Bose–Hubbard model on the Kekulé honeycomb lattice at filling 1

Each site of the infinite Kekulé honeycomb lattice (disjoint hexagons, joined by link bonds) holds any number of bosons, n = b†b. A site has 2 hexagon bonds and 1 link bond.
H = −Σ_hexagon K_ij − ¼ Σ_link K_ij + Σ u_i, with K_ij = b_i†b_j + h.c. and u = n(n − 1).
Bound e, the lowest energy per site at mean density ⟨n⟩ = 1.

Bounds and percentage ranges are rounded outwards (lower ends down, upper ends up). Gaps and other percentages come from the printed numbers.

Anderson's bound writes H as a sum of overlapping cluster Hamiltonians h, each at least its lowest level. A chemical potential handles the density: replacing u by v = u + 0.5n shifts e by 0.5. Each h conserves N = Σ n, so small N can be diagonalized (levels at or near the minimum are rounded down, to certified floors). For the tail of large N, h is bounded by a sum of one-site floors, since ±K_ij ≤ n_i + n_j.
A hexagon bond has h = −K₁₂ + (4/9)(v₁ + v₂). On |1, 1⟩, |2, 0⟩ (symmetrized) it is [4/9, −2; −2, 4/3]. For N = 0…4 the lowest levels are 0, −0.778, −1.1599, −1.118, −0.648. For whole n the floor is (4/9)n² − (11/9)n ≥ n − 8/3 on each end, so h ≥ N − 16/3, which is at least −0.3334 from N = 5 on.
A link bond has 1/4 times the h of a hexagon bond.
So e ≥ −0.5 − 1.1599 + 1/2 × (−0.29) ≥ −1.805.

Trial states bound e from above. The best Gutzwiller product of one-site states that was found has probabilities P(0), P(1), … ≈ 0.271, 0.493, 0.204, 0.030, 0.002, <0.001, … with |⟨b⟩| = 0.97. From its unrounded amplitudes, on-site energy 0.6157 and hopping −2.1015 give e ≤ −1.485. Products of clusters of 2 sites, holding 1/2 of the hexagon bonds, give −1.506. Those of 4 sites, holding 2/3 of the hexagon bonds and 1/6 of the link bonds, give −1.517.

In the table, a cluster's bonds first have equal weights within a class, each with its share of its ends. Then each u, n and bond gets its own weight. The chemical potential is optimized for every entry. Sectors up to the listed N are certified one by one, on symmetric states, which hold the lowest level by Perron–Frobenius. A star is all the bonds at one site. A double star is a bond and every bond that touches it. Gaps from the reweighted bounds to −1.517 are relative to T = 2.10, the size of the hopping energy in the cluster product.
clusters | sites | N ≤ | states in the largest sector | e ≥ (equal) | e ≥ (reweighted) | gap | seconds
bonds | 2, 2 | 24 | 13 | −1.805 | −1.805 | 14% | 0.2
stars | 4 | 21 | 1078 | −1.644 | −1.638 | 5.8% | 2
double stars | 6, 6 | 18 | 16852 | −1.617 | −1.600 | 4.0% | 10
hexagons | 6, 6 | 15 | 2586 | −1.613 | −1.607 | 4.3% | 2

Once averaged over the lattice's symmetries, a state has the same ⟨n⟩, ⟨u⟩ and ⟨K⟩ throughout each class, and reweighting exploits that. The optimum of the equally weighted double stars has these uncertified averages (leaving out a cluster whose bonds' best weights are nearly 0, where any missing share lies):
part | averages | its best share of the class's u or K
α: 2 sites of degree 3 | ⟨n⟩ = 1.00, ⟨u⟩ = 0.546 | 0.77
β: 2 sites of degree 1 | ⟨n⟩ = 1.01, ⟨u⟩ = 0.517 | 0.19
γ: 2 sites of degree 1 | ⟨n⟩ = 0.99, ⟨u⟩ = 0.459 | 0.03
1 hexagon bond α–α | ⟨K⟩ = 1.87 | 0.47
2 hexagon bonds α–β | ⟨K⟩ = 1.93 | 0.52
2 link bonds α–γ | ⟨K⟩ = 1.83 | 0.99
After reweighting, ⟨u⟩ = 0.532 on sites, ⟨K⟩ = 1.90 on hexagon bonds and ⟨K⟩ = 1.82 on link bonds. Leaving the weights of n, of u or of the bonds unoptimized gives −1.606, −1.612 or −1.614. With all weights free, also making equivalent sites agree on every P(n) up to n = 4 adds nothing visible. Thus −1.600 ≤ e ≤ −1.517, and the Gutzwiller bound is too high by 1.5% to 5.5% of T.

With the hopping scaled by s, using reweighted hexagons:
s | e ≥ | Gutzwiller e ≤ | its largest |⟨b⟩|
1/4 | −0.160 | −0.072 | 0.73
1/2 | −0.579 | −0.479 | 0.91
3/4 | −1.081 | −0.968 | 0.95
5/4 | −2.144 | −2.016 | 0.98
3/2 | −2.688 | −2.555 | 0.98
2 | −3.786 | −3.647 | 0.99
As e is concave in s, the true hopping energy at s = 1 is at least (−3.786 + 1.517)/1 = −2.269 and at most (−1.517 + 0.579)/0.5 = −1.876.